Intermediate Hamiltonians for the attractive Hellmann potential

In the continuum in three dimensions, H = −½∇² + V(r) in atomic units, with V(r) = −(1 + e^(−0.2r))/r. Bound the lowest level E with ℓ = 0 and with ℓ = 1, by splitting off a solvable Coulomb Hamiltonian H₀ and projecting the rest on N functions. Errors, in brackets, are relative to the binding energy.

Bounds are rounded outwards (lower ones down, upper ones up), and the Sturmians' κ and Z in the safe direction. Errors come from the printed numbers.

Write H = H₀ + W with W > 0. By Cauchy–Schwarz, W ≥ Σ|i⟩(B⁻¹)ᵢⱼ⟨j| for any N functions, where Bᵢⱼ = ⟨i|1/W|j⟩. Bazley takes H₀'s lowest eigenstates, so the levels are bounded below by those of an N×N matrix, but capped at the first level of H₀ that is left out. Ritz's upper bound uses ⟨i|W|j⟩ in place of B⁻¹. Integrals and eigenvalues are enclosed in interval arithmetic, and errors are measured from the middle of a validated node count's interval. The tables give that matrix's lowest eigenvalue, the cap, and the resulting bounds.

For ℓ = 0, −1.81408726 < E < −1.81408725, and the next level is between −0.349043 and −0.349042. The base potential −2/r leaves W = 1/r − e^(−0.2r)/r. H₀'s levels begin −2, −0.5 and −2/9, and its first two reduced radial functions are r e^(−2r) and (1 − r)r e^(−r). In the first, ⟨1/W⟩ ≈ 5.387484, whose inverse 0.185615 replaces ⟨W⟩ = 82/441 ≈ 0.185941. For N = 2, with normalized functions, B ≈ [[5.38748, −0.152036], [−0.152036, 6.67305]] and B⁻¹ ≈ [[0.185735, 0.00423171], [0.00423171, 0.149953]].
N | matrix's lowest | cap | lower | Ritz | lower, next level
1 | −1.814385 | −0.5 | −1.81439 (0.017%) | −1.814058 (0.0016%) | −0.500 (43%)
2 | −1.814277 | −2/9 | −1.81428 (0.011%) | −1.814074 (0.00073%) | −0.35004 (0.29%)
3 | −1.814256 | −1/8 | −1.81426 (0.0095%) | −1.814076 (0.00062%) | −0.34959 (0.16%)
4 | −1.814249 | −0.08 | −1.81425 (0.0090%) | −1.8140774 (0.00054%) | −0.34948 (0.13%)
6 | −1.814243 | −2/49 | −1.81425 (0.0090%) | −1.8140780 (0.00051%) | −0.34942 (0.11%)

Bound Coulomb states are not complete, but the Sturmians Sₙ, which are r e^(−κr) times Laguerre polynomials orthonormal in the weight 1/r, are. With a base −Z/r, they make H₀ + ½κ² diagonal, with entries κ(n + 1) − Z for n = 0, 1, …. Projecting W on Sₙ/r then proves E ≥ −½κ² if that diagonal plus B⁻¹ is positive, and no omitted entry is negative. Any Z ≥ 2 keeps W positive, and Z is taken about as large as the omitted entries allow. The Ritz column uses its own κ, at which −½κ² is its result. For N = 1, κ = 1.9048 and Z = 3.8 give the entries −1.8952 and 0.0096, and B⁻¹ ≈ 1.89520005 lifts the first to 5.0×10⁻⁸. For N = 2, κ = 1.904776856 and Z = 5.7 give the entries −3.795223144, −1.890446288 and 0.014330568. Then B ≈ [[0.263419871238, 0.00433230264374], [0.00433230264374, 0.257933798645]], and the sum [[0.00204662138, −0.0637796285], [−0.0637796285, 1.98758877]] has determinant 6.6×10⁻¹⁰.
N | κ | Z | lower | Sturmian Ritz | time
1 | 1.9048 | 3.8 | −1.814132 (0.0025%) | −1.8099 (0.23%) | 50 ms
2 | 1.904776856 | 5.7 | −1.81408744 (0.000010%) | −1.814061 (0.0014%) | 0.1 s
From below, one Sturmian beats the best result with six bound states.

For ℓ = 1, −0.34222491 < E < −0.34222490, and the next level is between −0.108311 and −0.108310. With the base −2/r, H₀'s levels begin −0.5, −2/9 and −1/8, and its first two reduced radial functions are r²e^(−r) and (1 − r/3)r²e^(−2r/3). In the first, ⟨1/W⟩ ≈ 6.37386, whose inverse 0.156891 replaces ⟨W⟩ = 4641/29282 ≈ 0.158493. For N = 2, with normalized functions, B ≈ [[6.373858, −0.5458069], [−0.5458069, 8.844090]] and B⁻¹ ≈ [[0.1577244, 0.009733851], [0.009733851, 0.1136706]].
N | matrix's lowest | cap | lower | Ritz | lower, next level
1 | −0.343109 | −2/9 | −0.34311 (0.26%) | −0.34150 (0.21%) | −0.223 (106%)
2 | −0.3426803 | −1/8 | −0.34269 (0.14%) | −0.34204 (0.054%) | −0.125 (15%)
3 | −0.342583 | −0.08 | −0.34259 (0.11%) | −0.34211 (0.034%) | −0.10868 (0.34%)
4 | −0.342545 | −1/18 | −0.34255 (0.095%) | −0.342135 (0.026%) | −0.10863 (0.29%)
6 | −0.342513 | −1/32 | −0.34252 (0.086%) | −0.342150 (0.022%) | −0.10859 (0.26%)

With Sturmians, the entries are κ(n + 2) − Z. For N = 1, κ = 0.82822 and Z = 2.48 give the entries −0.82356 and 0.00466, and B⁻¹ ≈ 0.823571 lifts the first to 0.000011. For N = 2, κ = 0.827345 and Z = 3.3 give the entries −1.64531, −0.817965 and 0.00938. Then B ≈ [[0.60420799, 0.048102350], [0.048102350, 0.57619834]], and the sum [[0.02082268, −0.1390926], [−0.1390926, 0.9291603]] has determinant 8.6×10⁻⁷.
N | κ | Z | lower | Sturmian Ritz | time
1 | 0.82822 | 2.48 | −0.34298 (0.22%) | −0.331 (3.3%) | 60 ms
2 | 0.827345 | 3.3 | −0.342250 (0.0073%) | −0.34155 (0.20%) | 0.1 s
3 | 0.8273167 | 4.1 | −0.3422265 (0.00047%) | −0.342183 (0.012%) | 0.2 s
From below, two Sturmians beat the best result with six bound states.